Anticommutation bounds for the Kitaev–Γ model on a 10-site fragment of the face-centred cubic lattice

With Pauli matrices X, Y, Z on 10 sites, H is the sum of
4XᵢXⱼ + YᵢZⱼ + ZᵢYⱼ on i–j = 2–4, 3–6, 7–8, 9–10
4YᵢYⱼ + XᵢZⱼ + ZᵢXⱼ on i–j = 2–3, 4–5, 6–7, 8–9
4ZᵢZⱼ + XᵢYⱼ + YᵢXⱼ on i–j = 1–2, 3–4, 5–8, 7–9
Bound its lowest eigenvalue E₀.

Bounds, including those on the stars' eigenvalues, are rounded outwards (lower ones down, upper ones up). Percentages come from the printed bounds.

The 36 terms alone give E₀ ≥ −12×4 − 24×1 = −72. If strings P anticommute in pairs, (Σ cP)² = Σ c². Split H into such groups, and add up their minima:
  4X₂X₄ + 4Y₄Y₅ + 4Z₃Z₄ ≥ −√48
  Y₂Z₄ + Z₂X₃ + Y₁X₂ ≥ −√3
  Z₂Y₄ + Z₄X₅ + Y₃X₄ ≥ −√3
  4X₃X₆ + 4Y₆Y₇ ≥ −√32
  Y₃Z₆ + X₂Z₃ + X₃Y₄ ≥ −√3
  Z₃Y₆ + Z₆X₇ ≥ −√2
  4X₇X₈ + 4Z₅Z₈ ≥ −√32
  Y₇Z₈ + X₆Z₇ + X₇Y₉ ≥ −√3
  Z₇Y₈ + Z₈X₉ + Y₅X₈ ≥ −√3
  4X₉X₁₀ + 4Y₈Y₉ + 4Z₇Z₉ ≥ −√48
  Y₉Z₁₀ + X₈Z₉ + Y₇X₉ ≥ −√3
  Z₉Y₁₀ ≥ −1
  4Y₂Y₃ + 4Z₁Z₂ ≥ −√32
  X₄Z₅ + X₅Y₈ ≥ −√2
  X₁Y₂ ≥ −1
So E₀ ≥ −2×√48 − 6×√3 − 3×√32 − 2×√2 − 2×1 ≥ −46.048.

Halving some terms between two groups does better:
  2X₂X₄ + 2Y₂Y₃ + 4Z₁Z₂ ≥ −√24
  2X₂X₄ + 2Y₄Y₅ + 2Z₃Z₄ ≥ −√12
  0.5Y₂Z₄ + 0.5Z₂X₃ + Y₁X₂ ≥ −√1.5
  0.5Y₂Z₄ + X₄Z₅ + 0.5X₃Y₄ ≥ −√1.5
  0.5Z₂Y₄ + 0.5X₂Z₃ + X₁Y₂ ≥ −√1.5
  0.5Z₂Y₄ + Z₄X₅ + 0.5Y₃X₄ ≥ −√1.5
  2X₃X₆ + 2Y₂Y₃ + 2Z₃Z₄ ≥ −√12
  2X₃X₆ + 2Y₆Y₇ ≥ −√8
  Y₃Z₆ + 0.5X₂Z₃ + 0.5X₃Y₄ ≥ −√1.5
  Z₃Y₆ + 0.5Z₂X₃ + 0.5Y₃X₄ ≥ −√1.5
  2X₇X₈ + 2Y₆Y₇ + 2Z₇Z₉ ≥ −√12
  2X₇X₈ + 2Y₈Y₉ + 2Z₅Z₈ ≥ −√12
  0.5Y₇Z₈ + X₆Z₇ + 0.5X₇Y₉ ≥ −√1.5
  0.5Y₇Z₈ + 0.5X₈Z₉ + X₅Y₈ ≥ −√1.5
  0.5Z₇Y₈ + Z₆X₇ + 0.5Y₇X₉ ≥ −√1.5
  0.5Z₇Y₈ + 0.5Z₈X₉ + Y₅X₈ ≥ −√1.5
  4X₉X₁₀ + 2Y₈Y₉ + 2Z₇Z₉ ≥ −√24
  Y₉Z₁₀ + 0.5X₈Z₉ + 0.5Y₇X₉ ≥ −√1.5
  Z₉Y₁₀ + 0.5Z₈X₉ + 0.5X₇Y₉ ≥ −√1.5
  2Y₄Y₅ + 2Z₅Z₈ ≥ −√8
So E₀ ≥ −2×√24 − 4×√12 − 12×√1.5 − 2×√8 ≥ −44.009.

Or split H into stars, each with half of each of one site's bonds. Their lowest eigenvalues are at least −2.001 for {1,10}, −3.916 for {2,3,4,7,8,9} and −3.071 for {5,6}, so E₀ ≥ −33.64.

From above, take a stabilizer state with Z₃Y₆ = Y₇Z₈ = X₉X₁₀ = Y₆Y₇ = Z₈X₉ = Z₁Z₂ = X₁Y₂ = Z₃Z₄ = Z₅Z₈ = −1. Then Y₁X₂ = Z₁Z₂·X₁Y₂ = +1 (frustrated) and Y₇X₉ = Y₇Z₈·Z₈X₉ = +1 (frustrated). The other 25 terms average 0, as each anticommutes with one of these (X₂X₄ with Z₁Z₂, Y₂Z₄ with Z₁Z₂, Z₂Y₄ with X₁Y₂, X₃X₆ with Y₆Y₇, Y₃Z₆ with Y₆Y₇, X₇X₈ with Y₆Y₇, Z₇Y₈ with Y₆Y₇, Y₉Z₁₀ with Z₈X₉, …). So E₀ ≤ −5×4 − 4×1 + 2×1 = −22.

Diagonalization certifies −28.78112 ≤ E₀ ≤ −28.78111. Relative to that upper bound, the groups are 53% off, the stars 17% and the stabilizer state 24%. A moment bound minimizes ⟨H⟩ requiring only ⟨O†O⟩ ≥ 0, for O in the span of 1 and:
  the 30 single Paulis (405 moments after symmetry): E₀ ≥ −63.678, 121% off
  the 36 terms, knowing only which anticommute (Lovász): E₀ ≥ −43.573, 51% off
  the terms, with their true products (504 moments): E₀ ≥ −32.425, 13% off
  + all strings on a site or bond (4131 moments, 13 s): E₀ ≥ −30.405, 5.6% off

Uncertified means of each type of term:
term | Lovász | last relaxation | a ground state
XX | −0.618 | −0.604 | −0.582
YZ | −0.618 | 0.024 | 0.223
ZY | −0.618 | −0.204 | −0.407
YY | −0.579 | −0.544 | −0.477
XZ | −0.579 | −0.140 | −0.168
ZX | −0.579 | −0.087 | −0.093
ZZ | −0.618 | −0.604 | −0.582
XY | −0.618 | 0.024 | 0.223
YX | −0.618 | −0.204 | −0.407